Proving the ground-state spin of a five-site cluster with seven bonds as a site energy varies

The five sites have one orbital each, and the seven bonds are 1–2–3–4–5, 1–4, 2–4 and 2–5. The Hamiltonian is H = −t Σ hᵢⱼ + U Σ nᵢ↑nᵢ↓ + V Σ (nᵢ − 1)(nⱼ − 1), where hᵢⱼ = Σσ (c†ᵢσ cⱼσ + h.c.) hops along a bond. Here t = 1, U = 4 and V = 1 on the bonds, so energies are in units of t.

Let H(λ) be this Hamiltonian with the energy of sites 1 and 3 raised by λ. E(S) is the finite model's lowest energy with four electrons and total spin S. Which spin is lowest at each point of 0.5 ≤ λ ≤ 5?

Lower bounds are rounded down, intervals where the spin is proved are rounded inwards, and those that contain a crossing outwards. Percentages come from the printed intervals.

Values on a grid prove nothing in between, but each E is a minimum of functions linear in λ, and so is concave. It therefore lies above the chord through any two lower bounds, between their points, and below the straight line ⟨H(λ)⟩ of any one trial state, whose slope is that state's occupation of the shifted sites. The lower bounds below come from verified Cholesky factorizations (the numbers of multiplets are 50 for S = 0 and 45 for S = 1; 0.2 s in all), and the lines from the lowest state at each point, rounded upwards.

λ | E(0) ≥ | line above E(0) | E(1) ≥ | line above E(1) | other spins ≥
0.5 | −3.4591 | −4.2522 + 1.5865λ | −3.8816 | −4.7465 + 1.7301λ | −1.2224
1.2 | −2.6802 | −3.6036 + 0.7697λ | −2.7133 | −4.6421 + 1.6074λ | −0.2080
1.25 | −2.6419 | −3.5936 + 0.7615λ | −2.6332 | −4.6314 + 1.5987λ | −0.1386
1.5 | −2.4566 | −3.5373 + 0.7206λ | −2.3534 | −3.3703 + 0.678λ | 0.2024
2 | −2.1168 | −3.3946 + 0.639λ | −2.0395 | −3.1987 + 0.5797λ | 0.8586
3 | −1.5564 | −3.0117 + 0.4852λ | −1.5440 | −2.8019 + 0.4194λ | 2.0904
3.2 | −1.4621 | −2.9251 + 0.4572λ | −1.4628 | −2.7201 + 0.393λ | 2.3270
3.4 | −1.3734 | −2.8369 + 0.4305λ | −1.3867 | −2.6389 + 0.3684λ | 2.5609
4 | −1.1374 | −2.5698 + 0.3582λ | −1.1856 | −2.4025 + 0.3043λ | 3.2494
5 | −0.8291 | −2.1482 + 0.2639λ | −0.9237 | −2.0468 + 0.2247λ | 4.3632

The lines above E(1) from λ = 4 and 5 meet at λ ≈ 4.4686, at a height of −1.0427. The nearest rival chord, under E(0), is at −0.9929 there and clears both ends too, so S = 1 on that whole interval. Between λ = 0.5 and 1.2, the chord under E(0) minus the line −4.7465 + 1.7301λ above E(1) goes from 0.42235 to −0.00982, which gives S = 1 from 0.5 up to 1.184. Between λ = 1.25 and 1.2, the chord under E(1) minus the line −3.5936 + 0.7615λ above E(0) goes from 0.008525 to −0.0335, which gives S = 0 from 1.25 down to 1.240. The points were chosen one at a time, each near the middle of a long stretch that was still open. Using every interval's chords and the lines from its two ends, they decide this much:

point added | proved | share of the range left open
0.5 and 5 | S = 1 on (0.5, 0.86) and (4.74, 5) | 86%
2 | S = 1 on (0.5, 1) and (4.54, 5); S = 0 on (1.87, 2.28) | 70%
3 | S = 1 on (0.5, 1) and (4.33, 5); S = 0 on (1.87, 3.06) | 48%
4 | S = 1 on (0.5, 1) and (3.59, 5); S = 0 on (1.87, 3.09) | 30%
1.5 | S = 1 on (0.5, 1.08) and (3.59, 5); S = 0 on (1.38, 3.09) | 18%
3.4 | S = 1 on (0.5, 1.08) and (3.26, 5); S = 0 on (1.38, 3.13) | 9.6%
1.2 | S = 1 on (0.5, 1.23) and (3.26, 5); S = 0 on (1.28, 3.13) | 4.0%
3.2 | S = 1 on (0.5, 1.238) and (3.195, 5); S = 0 on (1.278, 3.185) | 1.1%
1.25 | S = 1 on (0.5, 1.239) and (3.195, 5); S = 0 on (1.24, 3.185) | 0.24%

The triplet and the singlet cross somewhere in 1.239 ≤ λ ≤ 1.240. At λ = 1.25 their lines' slopes are 1.5987 and 0.7615, so raising λ favours the singlet. The singlet and the triplet cross somewhere in 3.185 ≤ λ ≤ 3.195. At λ = 3.2 their lines' slopes are 0.4572 and 0.393, so raising λ favours the triplet.